A four-state model of the C–Cl midpoint density in dichlorocarbene, bounded by hand

Dichlorocarbene, CCl₂, lies in the yz plane, with z pointing from C along the bisector of its two equal bonds. It has C–Cl = 1.74 Å and ∠ClCCl = 109°. Take the Coulomb Hamiltonian Ĥ of 18 electrons (22 more are frozen) in 11 orbitals: 6a₁² 5b₂² 7a₁² 6b₂² 8a₁² 2b₁² 2a₂² 7b₂² 9a₁² of Hartree–Fock (RHF) in cc-pVDZ, and the lowest 2 of the 3 virtual combinations closest to the STO-3G space. A is the C–Cl midpoint density, the density of all electrons halfway between those nuclei, averaged over the 2 such bonds (in a₀⁻³).

Keep only the RHF determinant Φ and the normalized parts 9a₁² → 3b₁² of ĤΦ, 2b₁ 9a₁ → 3b₁ 10a₁ of ĤΦ and 7a₁ 2b₁ → 3b₁ 10a₁ of ĤΦ. In that order, rounding defines a finite model. With rows separated by semicolons, the energy above Φ's, in 0.01 Eh, is
H = [0, 3, 5, 7; 3, 39, 0, 0; 5, 0, 81, 12; 7, 0, 12, 130],
and A = 0.2187 + 0.001B, with
B = [0, 0, 0, 0; 0, −17, 0, 0; 0, 0, −8, −10; 0, 0, −10, −14].
Enclose ⟨B⟩ in the lowest eigenvector ψ of H, whose eigenvalue is E₀. Bounds are rounded outwards.

The bounds on s² and 2sΔ, and the second proof's energy U, are rounded up before they are used. Widths and the percentage come from the printed numbers.

Without its first row and column, H has Gershgorin discs that start at 39, 81 − 12 = 69 and 130 − 12 = 118. By interlacing, its second eigenvalue is at least β = 39. The discs of B give −24 ≤ B ≤ 2. A trial vector with mean energy U and variance σ² is within an angle of ψ whose sine s obeys s² ≤ σ²/(σ² + (β − U)²). If B has mean b and variance Δ² in it, splitting ψ along and across it gives b − 2sΔ − s²(b + 24) ≤ ⟨B⟩ ≤ b + 2sΔ + s²(2 − b).

Φ itself has U = b = 0, σ² = 3² + 5² + 7² = 83 and Δ² = 0. So s² ≤ 83/(83 + 39²) ≈ 0.0518, 2sΔ ≤ 0, and ⟨B⟩ lies in [−1.3, 0.2].

First-order perturbation theory gives (1, −3/39, −5/81, −7/130), and 20 times that rounds to v = (20, −2, −1, −1). Then v·v = 406, Hv = (−18, −18, 7, −2) and Bv = (0, 34, 18, 24), so U = −329/406 ≈ −0.81034, σ² = 701/406 − U² ≈ 1.0699, b = −110/406 ≈ −0.271 and Δ² = 2056/406 − b² ≈ 4.991. So s² ≤ 1.0699/(1.0699 + 39.81²) ≈ 0.000675, 2sΔ ≤ 0.117, and ⟨B⟩ lies in [−0.41, −0.15].

Correcting each entry but the first by its residual over H_ii − U gives (20, −2 + 19.6/39.8, −1 − 6.2/81.8, −1 + 2.8/130.8), and 5 times that rounds to v = (100, −8, −5, −5). Then v·v = 10114, Hv = (−84, −12, 35, −10) and Bv = (0, 136, 90, 120), so U = −8429/10114 ≈ −0.833399, σ² = 8525/10114 − U² ≈ 0.14834, b = −2138/10114 ≈ −0.211 and Δ² = 40996/10114 − b² ≈ 4.009. So s² ≤ 0.14834/(0.14834 + 39.833²) ≈ 9.35×10⁻⁵, 2sΔ ≤ 0.0388, and ⟨B⟩ lies in [−0.253, −0.172].

A second proof needs no gap. If H + λB − L is positive, its mean in ψ gives λ⟨B⟩ ≥ L − E₀ ≥ L − U, with U = −0.8333 from the last v. Each L is just under the lowest eigenvalue of H + λB, found numerically, at the best of 12 round λ of each sign. For λ = 0.2 and L = −0.8789 that matrix is [0.8789, 3, 5, 7; 3, 36.4789, 0, 0; 5, 0, 80.2789, 10; 7, 0, 10, 128.0789]. Eliminating from the last row up, exactly but shown rounded, leaves [0.49632, 3, 4.45346; 3, 36.4789, 0; 4.45346, 0, 79.49813], then [0.24684, 3; 3, 36.4789], and finally 0.24684 − 3²/36.4789 ≈ 0.0001. All pivots are positive, so ⟨B⟩ ≥ (−0.8789 + 0.8333)/0.2 = −0.228.

For λ = −0.2 and L = −0.7974 that matrix is [0.7974, 3, 5, 7; 3, 43.1974, 0, 0; 5, 0, 83.3974, 14; 7, 0, 14, 133.5974]. Eliminating from the last row up, exactly but shown rounded, leaves [0.43063, 3, 4.26645; 3, 43.1974, 0; 4.26645, 0, 81.93031], then [0.20845, 3; 3, 43.1974], and finally 0.20845 − 3²/43.1974 ≈ 0.0001. All pivots are positive, so ⟨B⟩ ≤ (−0.7974 + 0.8333)/(−0.2) = −0.1795.

The second proof's interval is 1.7 times narrower than the first proof's best. Together they put ⟨B⟩ in [−0.228, −0.1795], and this model's ⟨A⟩ in [0.218472, 0.2185205] a₀⁻³. Diagonalization (uncertified) gives E₀ = −0.8357, a second eigenvalue of 39.2 against β = 39, and ⟨B⟩ = −0.203, of whose size the width is 24%. With all ¹A₁ states of these orbitals, ⟨A⟩ would be 0.2176; the bounds cover neither the truncation nor the rounding.